A sum of squares for a compass model in a field on the complete bipartite graph of 2 + 4 sites

Each site has a spin ½ with Pauli matrices X, Y, Z, and a string is a product of these. Enclose the lowest eigenvalue E₀ of
  (a) H = 2Z₁Z₃ + 2X₁X₄ + 2X₁X₅ + 2Y₁Y₆ + 2X₂X₃ + 2Z₂Z₄ + 2Y₂Y₅ + 2X₂X₆ − X₁ − X₂ − X₃ − X₄ − X₅ − X₆
  (b) H = X₁X₃ + Y₁Y₄ + Z₁Z₅ + Z₁Z₆ + Z₂Z₃ + Z₂Z₄ + Y₂Y₅ + X₂X₆ − 2X₁ − 2X₂ − X₃ − X₄ − X₅ − X₆

Bounds are rounded outwards (lower ones down, upper ones up). Unless stated otherwise, percentages come from the rounded numbers as printed.

(a) Giving each term its own lowest eigenvalue, E₀ ≥ −22. The aim is to write the energy as a constant plus squares A†A, whose means cannot be negative. H is unchanged by the site permutation (1 2)(3 4)(5 6). Average the ground state over the group that this generates, and write ≃ between operators that then have equal means. Then H ≃ 4Z₁Z₃ + 4X₁X₄ + 4X₁X₅ + 4Y₁Y₆ − 2X₁ − 2X₃ − 2X₅. In A†A, two strings with real coefficients leave a cross term only if they commute, and a relative factor i reverses that. Take
  A₁ = 10 + 4Z₁Z₃ + 4Y₁Y₆ + X₁ + 2iX₁Z₂Y₄ − 2iX₁Y₂Z₅ − 7X₃X₆
    A₁†A₁ = 190 + 80Z₁Z₃ + 80Y₁Y₆ + 20X₁ − 140X₃X₆ − 16Y₁Z₂Z₃Y₄ + 16Y₁Y₂Z₃Z₅ + 16Z₁Z₂Y₄Y₆ − 16Z₁Y₂Z₅Y₆ − 14X₁X₃X₆ ≃ 190 + 80Z₁Z₃ + 80Y₁Y₆ + 20X₁ − 140X₃X₆ − 16Z₁Y₂Y₃Z₄ + 16Y₁Y₂Z₃Z₅ + 16Z₁Z₂Y₃Y₅ − 16Y₁Z₂Y₅Z₆ − 14X₁X₃X₆
  A₂ = 2 − 4X₁ − 3X₄ − 3X₅ + iY₁Z₃ + iZ₂Y₄ − iY₂Z₅ − iZ₁Y₆
    A₂†A₂ = 42 − 16X₁ − 12X₄ − 12X₅ + 24X₁X₄ + 24X₁X₅ + 8Z₁Z₃ + 8Y₁Y₆ + 18X₄X₅ + 6Z₂Z₄ + 6Y₂Y₅ + 2Y₁Z₂Z₃Y₄ − 2Y₁Y₂Z₃Z₅ − 2Z₁Z₂Y₄Y₆ + 2Z₁Y₂Z₅Y₆ ≃ 42 − 16X₁ − 12X₃ − 12X₅ + 24X₁X₄ + 24X₁X₅ + 14Z₁Z₃ + 14Y₁Y₆ + 18X₃X₆ + 2Z₁Y₂Y₃Z₄ − 2Y₁Y₂Z₃Z₅ − 2Z₁Z₂Y₃Y₅ + 2Y₁Z₂Y₅Z₆
Let W = A₁†A₁ + 8A₂†A₂, and compare it with the energy term by term:
operator | coefficient in W | in 48H
Z₁Z₃ | 80 + 8·14 = 192 | 192
X₁X₄ | 8·24 = 192 | 192
X₁X₅ | 8·24 = 192 | 192
Y₁Y₆ | 80 + 8·14 = 192 | 192
X₁ | 20 + 8·(−16) = −108 | −96
X₃ | 8·(−12) = −96 | −96
X₅ | 8·(−12) = −96 | −96
X₃X₆ | −140 + 8·18 = 4 | 0
Z₁Y₂Y₃Z₄ | −16 + 8·2 = 0 | 0
Y₁Y₂Z₃Z₅ | 16 + 8·(−2) = 0 | 0
Z₁Z₂Y₃Y₅ | 16 + 8·(−2) = 0 | 0
Y₁Z₂Y₅Z₆ | −16 + 8·2 = 0 | 0
X₁X₃X₆ | −14 | 0
1 | 190 + 8·42 = 526 | 0
So 48H ≃ W − 526 + 12X₁ − 4X₃X₆ + 14X₁X₃X₆. As ⟨W⟩ ≥ 0 and no string's mean exceeds 1 in size, E₀ ≥ (−526 − 12 − 4 − 14)/48 = −139/12 ≥ −11.5834.

For an upper bound, take these blocks side by side (unnormalized, with Z = 1 on ↑):
  2|↑↑↑⟩ + 3|↑↑↓⟩ + 2|↑↓↑⟩ + 3|↑↓↓⟩ − 3|↓↑↑⟩ − 2|↓↑↓⟩ − 3|↓↓↑⟩ − 2|↓↓↓⟩ on sites 1, 4 and 6, with ⟨X₁⟩ = ⟨X₁X₄⟩ = −12/13, ⟨Z₁⟩ = ⟨Z₄⟩ = 0, ⟨X₄⟩ = 1, ⟨X₆⟩ = 12/13, ⟨Y₁Y₆⟩ = −5/13
  2|↑↑↑⟩ + 3|↑↑↓⟩ + 2|↑↓↑⟩ + 3|↑↓↓⟩ − 3|↓↑↑⟩ − 2|↓↑↓⟩ − 3|↓↓↑⟩ − 2|↓↓↓⟩ on sites 2, 3 and 5, with ⟨X₂⟩ = ⟨X₂X₃⟩ = −12/13, ⟨Z₂⟩ = ⟨Z₃⟩ = 0, ⟨X₃⟩ = 1, ⟨X₅⟩ = 12/13, ⟨Y₂Y₅⟩ = −5/13
A term's mean is the product of its parts' means in the blocks. This gives ⟨H⟩ = 2·(−12/13) + 2·(−12/13)·(12/13) + 2·(−5/13) + 2·(−12/13) + 2·(−5/13) + 2·(−12/13)·(12/13) + 12/13 + 12/13 − 1 − 1 − 12/13 − 12/13 = −1798/169 ≤ −10.6390.

Hence −11.5834 ≤ E₀ ≤ −10.6390, a gap of 8.9% of the trial energy's depth below the spectrum's mean (at 0). Numerically (uncertified) E₀ ≈ −11.3717, so the upper bound has 78% of the slack. Of the unrounded lower bound's slack in the ground state, in shares rounded to add up, the squares in turn hold 63%, 15%, and the leftover terms 22%.

(b) Term by term, E₀ ≥ −16. H is unchanged by the site permutation (1 2)(3 6)(4 5). Average the ground state over the group that this generates, and write ≃ between operators that then have equal means. Then H ≃ 2X₁X₃ + 2Y₁Y₄ + 2Z₁Z₅ + 2Z₁Z₆ − 4X₁ − 2X₃ − 2X₄. Take
  A₁ = 2 + 5X₁X₃ − 2X₁ − 4X₃ + iZ₁X₃Y₄ − iY₁X₃Z₅ − 2iY₁X₃Z₆
    A₁†A₁ = 55 + 36X₁X₃ − 48X₁ − 36X₃ + 10Y₁Y₄ + 10Z₁Z₅ + 20Z₁Z₆ − 4Y₁X₃Y₄ − 4Z₁X₃Z₅ − 8Z₁X₃Z₆ + 4Z₅Z₆ ≃ 55 + 36X₁X₃ − 48X₁ − 36X₃ + 10Y₁Y₄ + 10Z₁Z₅ + 20Z₁Z₆ − 4Y₁X₃Y₄ − 4Z₁X₃Z₅ − 8Z₁X₃Z₆ + 4Z₃Z₄
  A₂ = 2 − 2X₆ − Z₅Z₆
    A₂² = 9 − 8X₆ − 4Z₅Z₆ ≃ 9 − 8X₃ − 4Z₃Z₄
  A₃ = 10 + 6Z₂Z₃ + 2Z₂Z₄ + 3Y₂Y₅ − 8X₂ + 2iY₂Z₃X₆ + iY₂Z₄X₆ − iZ₂Y₅X₆
    A₃†A₃ = 219 + 120Z₂Z₃ + 40Z₂Z₄ + 60Y₂Y₅ − 160X₂ + 28Z₃Z₄ + 34X₂X₆ + 20X₂Z₃Z₄X₆ + 32Z₂Z₃X₆ + 16Z₂Z₄X₆ + 16Y₂Y₅X₆ ≃ 219 + 120Z₁Z₆ + 40Z₁Z₅ + 60Y₁Y₄ − 160X₁ + 28Z₃Z₄ + 34X₁X₃ + 20X₁X₃Z₅Z₆ + 32Z₁X₃Z₆ + 16Z₁X₃Z₅ + 16Y₁X₃Y₄
  A₄ = 5 − 2Z₂Z₃ + 10Z₂Z₄ − 9iZ₂Y₄ − 4iY₁Z₂X₄ − iY₂Z₃X₆
    A₄†A₄ = 227 − 20Z₂Z₃ + 100Z₂Z₄ − 40Z₃Z₄ + 4X₂X₆ − 180X₄ + 80Y₁Y₄ − 20X₂Z₃Z₄X₆ ≃ 227 − 20Z₁Z₆ + 100Z₁Z₅ − 40Z₃Z₄ + 4X₁X₃ − 180X₄ + 80Y₁Y₄ − 20X₁X₃Z₅Z₆
Let W = 4A₁†A₁ + A₂² + A₃†A₃ + A₄†A₄:
operator | in W | in 90H
X₁X₃ | 4·36 + 34 + 4 = 182 | 180
Y₁Y₄ | 4·10 + 60 + 80 = 180 | 180
Z₁Z₅ | 4·10 + 40 + 100 = 180 | 180
Z₁Z₆ | 4·20 + 120 − 20 = 180 | 180
X₁ | 4·(−48) − 160 = −352 | −360
X₃ | 4·(−36) − 8 = −152 | −180
X₄ | −180 | −180
Y₁X₃Y₄ | 4·(−4) + 16 = 0 | 0
Z₁X₃Z₅ | 4·(−4) + 16 = 0 | 0
Z₁X₃Z₆ | 4·(−8) + 32 = 0 | 0
Z₃Z₄ | 4·4 − 4 + 28 − 40 = 0 | 0
X₁X₃Z₅Z₆ | 20 − 20 = 0 | 0
1 | 4·55 + 9 + 219 + 227 = 675 | 0
So 90H ≃ W − 675 − 2X₁X₃ − 8X₁ − 28X₃. Thus E₀ ≥ (−675 − 2 − 8 − 28)/90 = −713/90 ≥ −7.9223.

For an upper bound, take these blocks side by side:
  2|↑↑↑⟩ + 3|↑↑↓⟩ + 2|↑↓↑⟩ + 6|↑↓↓⟩ + 6|↓↑↑⟩ + 2|↓↑↓⟩ + 3|↓↓↑⟩ + 2|↓↓↓⟩ on sites 1, 5 and 6, with ⟨X₁⟩ = ⟨X₆⟩ = 36/53, ⟨Y₁⟩ = ⟨Y₅⟩ = 0, ⟨X₅⟩ = 44/53, ⟨Z₁Z₅⟩ = −27/53, ⟨Z₁Z₆⟩ = −37/53
  2|↑↑↑⟩ + 2|↑↑↓⟩ + 3|↑↓↑⟩ + 5|↑↓↓⟩ + 5|↓↑↑⟩ + 3|↓↑↓⟩ + 2|↓↓↑⟩ + 2|↓↓↓⟩ on sites 2, 3 and 4, with ⟨X₂⟩ = ⟨X₃⟩ = 16/21, ⟨Y₂⟩ = ⟨Y₄⟩ = 0, ⟨X₄⟩ = 19/21, ⟨Z₂Z₃⟩ = −13/21, ⟨Z₂Z₄⟩ = −8/21
This gives ⟨H⟩ = (36/53)·(16/21) − 27/53 − 37/53 − 13/21 − 8/21 + (16/21)·(36/53) − 2·(36/53) − 2·(16/21) − 16/21 − 19/21 − 44/53 − 36/53 = −8048/1113 ≤ −7.2309.

Hence −7.9223 ≤ E₀ ≤ −7.2309, a gap of 9.6% of the trial energy's depth below the spectrum's mean (at 0). Numerically E₀ ≈ −7.6458, so the upper bound has 60% of the slack. The squares hold 9%, 6%, 17%, 23%, and the leftover terms 45%.